Certified correlations of the spin-1 Heisenberg diamond chain

Each cell n ∈ ℤ has spins aₙ, bₙ and cₙ of length 1 (ħ = 1), and

H = Σₙ [aₙ·bₙ + aₙ·cₙ + bₙ·aₙ₊₁ + cₙ·aₙ₊₁ + 0.5 bₙ·cₙ].

Bound the mean of O = cₙ·bₙ₊₁, averaged over n, in every ground state, and then other correlations.

Bounds are rounded outwards (lower ones down, upper ones up). Widths come from the printed bounds.

The spectrum of O runs from −2 to 1. A matrix-product state of bond dimension χ = 48 has energy at most U = −4.3938 per cell. A ground state of H is a trial state for H + tΣₙO, so if that operator's energy is at least L(t), then t⟨O⟩ ≥ L(t) − U.

For t = 0.25, that operator is the sum of the translates of

K = a₂·b₂ + a₂·c₂ + b₁·a₂ + c₁·a₂ + 0.25 b₁·c₁ + 0.25 b₂·c₂ + 0.25 c₁·b₂.

The lowest sectors of K begin at −3.698 for total spin 1, −4.104 for 2 and −4.25 for 3. So ⟨O⟩ ≥ (−4.25 + 4.3938)/0.25 ≥ 0.575.

Averaged over translations, any state's density matrix on the consecutive sites b₁, c₁, a₂, b₂, c₂, a₃, b₃ (written b₁…b₃) has equal marginals on its first and last four spins. Minimizing the energy over all such matrices, at round values of t picked with hindsight from the optimization below, gives:

t | L(t) | ⟨O⟩
−20 | −24.368 | ≤ 0.999
−10 | −14.381 | ≤ 0.999
−5 | −9.398 | ≤ 1.001
0.2 | −4.2734 | ≥ 0.602
0.5 | −4.189 | ≥ 0.409
1 | −4.785 | ≥ −0.392

With t optimized for each side, and shown rounded, the interval closes as follows. Each row rests on separate certificates, which are not printed. At infinite t, H drops out, which leaves a bound on O alone, such as an end of its spectrum. Widths are fractions of the operator's spectral range.

best cluster tried of each length, by L(0) | L(0) | best t (lower, upper) | ⟨O⟩ | width | time
b₁…c₂ | −4.50001 | 0.333, −∞ | 0.681 to 1 | 11% | 0.1 s
a₁…c₂ | −4.50001 | 0.334, −∞ | 0.681 to 1 | 11% | 0.3 s
b₁…b₃ | −4.463 | 0.337, −14 | 0.723 to 0.999 | 9.2% | 2 s

Without any U, b₁…b₃ allows −2 to 1; with U = −3.49999 (χ = 1), −1.281 to 1; with U = −4.122 (χ = 2), −0.049 to 1; with U = −4.376 (χ = 4), 0.671 to 1.

The same method bounds other means. The last two columns, from the density matrix that gives L(0) and from the trial state, are uncertified.

operator | spectral range | proved on b₁…b₃ | width | at L(0) | trial state
aₙ·bₙ | 3 | −1.434 to −0.980 | 15% | −1.226 | −1.223
bₙ·cₙ | 3 | 0.802 to 1 | 6.6% | 0.985 | 1.000
(aₙ·bₙ)² | 3 | 1.915 to 2.604 | 23% | 2.253 | 2.248
(bₙ·cₙ)² | 3 | 1 to 1.098 | 3.3% | 1.000 | 1.000
cₙ·bₙ₊₁ | 3 | 0.723 to 0.999 | 9.2% | 0.954 | 0.917
aₙ·aₙ₊₁ | 3 | 0.702 to 0.997 | 9.8% | 0.954 | 0.838
aₙ·bₙ₊₁ | 3 | −1.082 to −0.533 | 18% | −0.833 | −0.777
cₙ·bₙ₊₂ | 3 | 0.474 to 1 | 18% | 0.937 | 0.814

These averages over n have consequences. The term 0.5 bₙ·cₙ has a positive mean energy, at least 0.401.